Moment hierarchy for the mixed-field Ising model on a partly bond-decorated star lattice, J = (0.8, −1), g = 0.5, h = 0.4

Spins 1/2 with Pauli matrices X, Y, Z sit on the infinite star lattice with an extra site on each bond of one kind. Its 2D cell has twelve sites (A1 to A6, B1 to B6), and A6(0,1) is A6 shifted by (0,1) cells. Each cell's 15 bonds form two symmetry classes:
class 1, J₁ = 0.8: A1–B1, A1–B2, A2–B3, A2–B6, A3–B2, A3–B4, A4–B1, A4–B4, A5–B3, A5–B5, A6–B5, A6–B6 (making hexagons)
class 2, J₂ = −1: A1–A2, A3–A6(0,1), A4–A5(−1,1) (original bonds, making dimers)
H = Σ J ZᵢZⱼ − h Σ Xᵢ − g Σ Zᵢ counts each bond once, with g = 0.5 and h = 0.4. Bound the ground-state energy per site, e.

Bounds and proved ranges are rounded outwards (lower ends down, upper ends up), and a tiny safety margin can shift even round values. Gaps and percentages come from the printed numbers.

Let z₁, z₂ be the means of ⟨ZZ⟩ over each class, x(A), x(B) those of ⟨X⟩ over each letter's sites and m(A), m(B) those of ⟨Z⟩ over each letter's sites. Then e = 0.8 z₁ − 0.25 z₂ − 0.2 x(A) − 0.2 x(B) − 0.25 m(A) − 0.25 m(B). A site's X term anticommutes with its half of its bonds plus its Z term, of norm 1.8 at an A site and 1.3 at a B site. Their squares add, so e ≥ −(1/2)√(0.4² + 1.8²) − (1/2)√(0.4² + 1.3²) ≥ −1.6021.

Any state bounds e from above. These repeat a unit along the given cell vectors, perhaps with commuting or disjoint gates on top, so that interval arithmetic can evaluate them on the infinite lattice.
optimized unit | repeated by | e ≤
twelve unentangled spins | (1,0) (0,1) | −1.0985
twelve spins with 15 commuting gates exp(−iθSᶻSᶻ), one a bond, in local axes | (1,0) (0,1) | −1.0987
one 13-site and one 11-site cluster | (1,0) (1,−2) | −1.0987
one 12-site cluster joined by two 4-site gates | (1,0) (0,1) | −1.0987

The matrix ⟨P†Q⟩ over any list of operators is positive semidefinite in every state. A ground state averaged over symmetries keeps its energy, so entries can be equated under translations and 12 point operations, and many vanish or coincide by spin symmetries and time reversal. Optimizing over the remaining entries, or moments, is a semidefinite program, whose dual certificate is verified in interval arithmetic. Lists are centred on A1 and B1, with 1 included, and reach is the sum of an operator's sites' distances from the centre, in bonds. For example, with A1, B1, A2, B2 as sites 0 to 3, the matrix's real part includes
P \ Q | Z₀ | Z₁ | Z₂ | Z₃ | iY₀
Z₀ | 1 | z₁ | z₂ | z₁ | x(A)
Z₁ | z₁ | 1 | ⟨Z₁Z₂⟩ | ⟨Z₁Z₃⟩ | 0
Z₂ | z₂ | ⟨Z₁Z₂⟩ | 1 | ⟨Z₁Z₂⟩ | 0
Z₃ | z₁ | ⟨Z₁Z₃⟩ | ⟨Z₁Z₂⟩ | 1 | 0
iY₀ | x(A) | 0 | 0 | 0 | 1

rung | operators added (how many at each centre) | moments | e ≥ | relative gap to −1.0987 | seconds
1 | X, Y, Z to reach 1 (12+9); H's own bond strings to reach 1 (3+2) | 33 | −1.1086 | 0.90% | <0.1
2 | X, Y, Z to reach 3 (39+36); H's own bond strings to reach 3 (7+6) | 174 | −1.1030 | 0.39% | 0.1
3 | other Pauli strings on bonds to reach 1 (24+16) | 381 | −1.0989 | 0.018% | 0.3
4 | products of spins two steps apart to reach 2 (63+45) | 916 | −1.0988 | 0.0091% | 1
5 | three-spin products to reach 2 (81+27) | 1324 | −1.0988 | 0.0091% | 3
6 | H's own bond strings to reach 9 (29+27); other Pauli strings on bonds to reach 3 (56+48); three-spin products to reach 3 (189+135) | 4148 | −1.0988 | 0.0091% | 28
Three-spin products live on connected triples.

Starting from rung 5's −1.0988, each group of operators is either dropped or extended by one shell, and the extensions' gains were used to choose rung 6:
operators | e ≥ if dropped | next reach (how many) | moments | e ≥ if extended
X, Y, Z | −1.0988 | 4 (60+51) | 2302 | −1.0988
H's own bond strings | −1.0988 | 5 (13+12) | 1622 | −1.0988
other Pauli strings on bonds | −1.0988 | 3 (56+48) | 1888 | −1.0988
products of spins two steps apart | −1.0989 | not run | – | –
three-spin products | −1.0988 | 3 (189+135) | 2753 | −1.0988

Rung 4 raises the −1.6021 found by hand to −1.0988, with a separate certificate that isn't printed. So −1.0988 ≤ e ≤ −1.0987. Diagonalizing 12 sites with periods (1,0) (0,1) gives an uncertified −1.0988. Minimizing and maximizing a mean under rung 5 and e ≤ −1.0987 bounds it too.
symmetry-averaged mean | rung 6, uncertified | best trial state | proved range
z₁ | −0.929 | −0.929 | −0.936 to −0.922
z₂ | 0.981 | 0.981 | 0.978 to 0.985
x(A) | 0.135 | 0.135 | not run
x(B) | 0.348 | 0.348 | not run
m(A) | 0.990 | 0.991 | not run
m(B) | −0.937 | −0.937 | −0.944 to −0.915
ZZ on A1–A3 (2 steps) | 0.981 | not run | 0.977 to 0.985
ZZ on A1–B3 (2 steps) | −0.928 | not run | −0.935 to −0.921
ZZ on A1–B4 (3 steps) | −0.928 | not run | −0.935 to −0.921
ZZ on A1–A5 (3 steps) | 0.981 | not run | not run
ZZ on A1–B5 (4 steps) | −0.928 | not run | not run

At other values of h, rung 5 and a state with commuting gates, its repeating unit and angles chosen afresh for each row, give these bounds, beside some of the rung's uncertified means:
h | e ≥ | e ≤ | relative gap | x(A) | x(B) | ZZ on A1–A3
0 | −1.0501 | −1.0499 | 0.019% | 0.00 | 0.00 | 1.00
0.2 | −1.0623 | −1.0622 | 0.0094% | 0.07 | 0.18 | 1.00
0.6 | −1.1588 | −1.1586 | 0.017% | 0.21 | 0.50 | 0.95
0.8 | −1.2413 | −1.2406 | 0.056% | 0.31 | 0.63 | 0.90
1.2 | −1.4741 | −1.4682 | 0.40% | 0.56 | 0.83 | 0.64